Bounds on He₄⁶⁺ (R × 2R rectangle, R = 1.25 bohr) carried over from other molecules

Two electrons move in the continuum around fixed nuclei: He(1), He(2), He(3) and He(4) go round a rectangle, whose side He(1)–He(2) is R and whose side He(2)–He(3) is 2R, where R = 1.25. In atomic units Ĥ = h₁ + h₂ + 1/r₁₂, with h = −∇²/2 − 2/r_He(1) − 2/r_He(2) − 2/r_He(3) − 2/r_He(4). Energies omit the nuclear repulsion, 2·4/1.25 + 2·4/2.5 + 2·4/2.795 ≈ 12.462. The point group is D2h, with He(1) at (−1.25, −0.63, 0), He(2) at (−1.25, 0.63, 0), He(3) at (1.25, 0.63, 0) and He(4) at (1.25, −0.63, 0). How well do certified results for other charges and sizes bound the energy E of its lowest singlet and triplet, with no new integral?

Bounds are rounded outwards (lower ones down, upper ones up), with L/κ and its weighted sum rounded down. Percentages come from the printed numbers.

Let another molecule have the certified lower bound L, and fit on some of these centres when enlarged κ times. Scaling gives κT − ΣZ/r + 1/r₁₂ ≥ L/κ with its charges Z, where T is the kinetic energy. Averaging over equivalent placings shares those charges out. From a library of solved molecules of comparable charge and size, a linear program picks some, with weights w that use no more repulsion than Ĥ has (Σw ≤ 1), and leave a share t = 1 − Σwκ ≥ 0 of T. If charges totalling z are missing once w is rounded down, they and tT are bounded like a hydrogenic atom, which costs z²/t for singlets and 5z²/(8t) for triplets. Then E is at least Σ wL/κ less that cost. Each row names a molecule, its charges and the centres that it is put on, and κ is the first two centres' distance here over that in the molecule (rounded up if irrational). The linear program is run with molecules of up to two, three and then four centres, and a run is left out if it closes under a tenth of the remaining gap to the direct upper bound below.

singlets of diatomics | L | κ | Z at He(1) | L/κ | w
Be₂⁶⁺ (4, 4) on He(1), He(4) | −18.805 | 2.5/2.5 = 1 | 2 | −18.805 | 1
weighted sum |  | 1 | 2 | −18.8050 | 1

No charge is missing, so E ≥ −18.8050.

singlets of up to four centres | L | κ | Z at He(1) | L/κ | w
Li₂H₂⁶⁺ (3, 1, 3, 1) on He(1), He(2), He(3), He(4) | −13.232 | 1.25/1.25 = 1 | 2 | −13.232 | 1
weighted sum |  | 1 | 2 | −13.2320 | 1

No charge is missing, so E ≥ −13.2320. From above, the library's best singlet trial function for this shape, that of He₂H₂⁴⁺ (2, 1, 2, 1) on He(1), He(2), He(3), He(4), with κ = 5/6, has T ≤ 3.851, 1/r₁₂ ≤ 0.324 and Σ1/r ≥ 2.241 at He(1)/He(3) and 1.090 at He(2)/He(4), so E ≤ 3.851/(5/6)² + (0.324 − 4·2.241 − 4·1.090)/(5/6) ≤ −10.054.

triplets of diatomics | L | κ | Z at He(1) | L/κ | w
Be₂⁶⁺ (4, 4) on He(1), He(4) | −18.805 | 2.5/2.5 = 1 | 2 | −18.805 | 1
weighted sum |  | 1 | 2 | −18.8050 | 1

No charge is missing, so E ≥ −18.8050.

triplets of up to four centres | L | κ | Z at He(1) | L/κ | w
Li₂H₂⁶⁺ (3, 1, 3, 1) on He(1), He(2), He(3), He(4) | −13.231 | 1.25/1.25 = 1 | 2 | −13.231 | 1
weighted sum |  | 1 | 2 | −13.2310 | 1

No charge is missing, so E ≥ −13.2310. From above, the library's best triplet trial function for this shape, that of HeH₃³⁺ (2, 1, 1, 1) on He(1), He(2), He(3), He(4), with κ = 5/6, has T ≤ 2.743, 1/r₁₂ ≤ 0.347 and Σ1/r ≥ 2.317 at He(1), 1.099 at He(2), 1.281 at He(3) and 1.305 at He(4), so E ≤ 2.743/(5/6)² + (0.347 − 2·2.317 − 2·1.099 − 2·1.281 − 2·1.305)/(5/6) ≤ −10.038.

Solving this system directly shows the losses. In brackets is each bound's distance from the direct upper bound, relative to the ionization energy (the ion's ground energy, from a separate trial function, less this level's upper bound: −5.615 + 10.687 = 5.072 for ¹Ag, −5.615 + 10.650 = 5.035 for ³B₃u):

spin | direct enclosure | direct, without electron repulsion | carried lower bounds | carried upper bound
singlet | [−10.687419, −10.687394] | −11.230 (11%) | −18.8050 (160%), −13.2320 (50%) | −10.054 (12%)
triplet | [−10.65097210, −10.65096855] | −11.063 (8.2%) | −18.8050 (162%), −13.2310 (51%) | −10.038 (12%)